Delsarte–Yudin bounds for 27 particles on a circle with the Hertzian repulsion max(0, 1 − r/1.7)^(5/2)

N = 27 classical particles lie on the unit circle in ℝ², and r is the chord between two. The energy E sums max(0, 1 − r/1.7)^(5/2) over all 351 pairs, and E₀ is its minimum. Particles may coincide.

Bounds are rounded outwards (lower ones down, upper ones up). Gaps and the slack on the trial come from the printed bounds.

Write max(0, 1 − r/1.7)^(5/2) as f(t), with t = x·y = 1 − r²/2. For a pair at the angle θ put P_k(t) = cos kθ. By the addition theorem, each structure factor S_k = 1 + (2/27) Σ_pairs P_k(t) is a sum of squares. For h = Σ c_k P_k,
E = 364.5 c₀ − 13.5 h(1) + Σ_pairs (f − h) + 13.5 Σ_(k≥1) c_k S_k,
so E₀ ≥ 364.5 c₀ − 13.5 h(1) if h ≤ f and c₁, c₂, … ≥ 0. Numerically f = 0.160 + 0.280 P₁ + 0.189 P₂ + 0.106 P₃ + 0.0582 P₄ + 0.0371 P₅ + 0.0262 P₆ + 0.0191 P₇ + 0.0146 P₈ + … No coefficient with 1 ≤ k ≤ 20 is below −10⁻⁵.

Linear programs find h, and interval arithmetic proves h ≤ f. The dual optimum (uncertified) gives a particle w partners at each contact point t, and its first negative S_k shows the least degree worth trying next.
degree | t (w) with w ≥ 0.01 | f(t) | lower bound | next S_k ≤ −0.002 (k ≤ 30) | seconds
1 | −0.038 (26) | 0.009 | 3.1 | S₂ = −25 | 0.05
2 | −1 (8.9), 0.46 (17.1) | 0, 0.094 | 21.7 | S₃ = −25 | 0.04
3 | −0.713 (13.3), 0.672 (12.7) | 0, 0.198 | 33.8 | S₄ = −25 | 0.04
4 | −1 (5.4), −0.321 (10.7), 0.778 (10) | 0, 0.0004, 0.288 | 38.94 | S₅ = −25 | 0.05
5 | −0.868 (8.9), −0.016 (8.9), 0.838 (8.2) | 0, 0.01, 0.361 | 41.31 | S₆ = −25 | 0.1
7 | −0.925 (6.7), −0.391 (6.7), 0.365 (6.6), 0.901 (6) | 0, 5×10⁻⁵, 0.066, 0.468 | 43.75 | S₈ = −24 | 0.06
9 | −0.952 (5.4), −0.593 (5.4), −0.012 (5.3), 0.57 (5.3), 0.931 (4.7) | 0, 0, 0.011, 0.139, 0.54 | 44.677 | S₁₀ = −24 | 0.07
12 | −1 (2.1), …, −0.13 (4.1), 0.34 (4.1), 0.73 (4), 0.953 (3.5) | 0, …, 0.005, 0.06, 0.243, 0.608 | 45.242 | S₁₃ = −23 | 0.1
30 | −1 (0.9), …, 0.606 (1.9), 0.769 (2), 0.894 (2), 0.973 (2) | 0, …, 0.158, 0.279, 0.454, 0.692 | 45.560848 | – | 0.2

The best of 300 descents has, numerically, the same distances around every particle. Its pairs lie at t = −0.993 (×27), −0.940 (×27), −0.835 (×27), −0.686 (×27), −1/2 (×27), −0.287 (×27), −0.058 (×27), 0.174 (×27), 0.396 (×27), 0.597 (×27), 0.766 (×27), 0.894 (×27), 0.973 (×27), where f = 0, 0, 0, 0, 0, 0.0007529, 0.007905, 0.02934, 0.07431, 0.1531, 0.2761, 0.4533, 0.6927 (at the unrounded t). Its S_k start 0, 0, 0, 0, 0, 0, 0, 0. Its verified energy gives 45.560848 ≤ E₀ ≤ 45.561139. Random positions average 56.13, so the correlation energy (the amount that the upper bound saves) is 10.57. Relative to the correlation energy, the gap is 402% at degree 1, 226% at 2, 111% at 3, 63% at 4, 40% at 5, 17% at 7, 8.4% at 9, 3.0% at 12 and 0.0028% at 30.

A short certificate is exactly
h = 0.15169 + 0.2647 P₁ + 0.1755 P₂ + 0.0932 P₃ + 0.0461 P₄ + 0.0256 P₅ + 0.0154 P₆ + 0.0087 P₇ + 0.0046 P₈ + 0.002 P₉,
with h ≤ f proved on 32 subintervals. It has h(1) = 0.78749 against f(1) = 1, so E₀ ≥ 44.659. Its slack on the trial is 0.902. From unrounded values, the S_k supply under 0.1% of that. The table shares out the rest, assigning the trial's pairs to the nearest local minimum of f − h.
t | P₁, P₂, P₃, P₄, P₅, P₆, P₇, P₈, P₉ | f | h | pairs | share of slack
−0.953 | −0.953, 0.816, −0.603, 0.333, −0.032, −0.273, 0.551, −0.778, 0.932 | 0 | −0.00007 | 81 | 5.4%
−0.59 | −0.59, −0.304, 0.948, −0.815, 0.014, 0.799, −0.957, 0.33, 0.568 | 0 | −4×10⁻⁶ | 54 | 2.1%
−0.019 | −0.019, −0.999, 0.057, 0.997, −0.095, −0.994, 0.133, 0.988, −0.17 | 0.01028 | 0.01020 | 81 | 7.7%
0.568 | 0.568, −0.355, −0.971, −0.748, 0.121, 0.886, 0.885, 0.12, −0.749 | 0.13829 | 0.13828 | 54 | 6.0%
0.931 | 0.931, 0.734, 0.435, 0.076, −0.293, −0.622, −0.865, −0.988, −0.976 | 0.53988 | 0.53979 | 81 | 78.8%

The same h gives E₀ ≥ 0.075845N² − 0.393745N for every N.
N | lower | upper
25 | 37.559 | 38.246
26 | 41.033 | 41.823
27 | 44.659 | 45.561139
28 | 48.43 | 49.46
29 | 52.36 | 53.52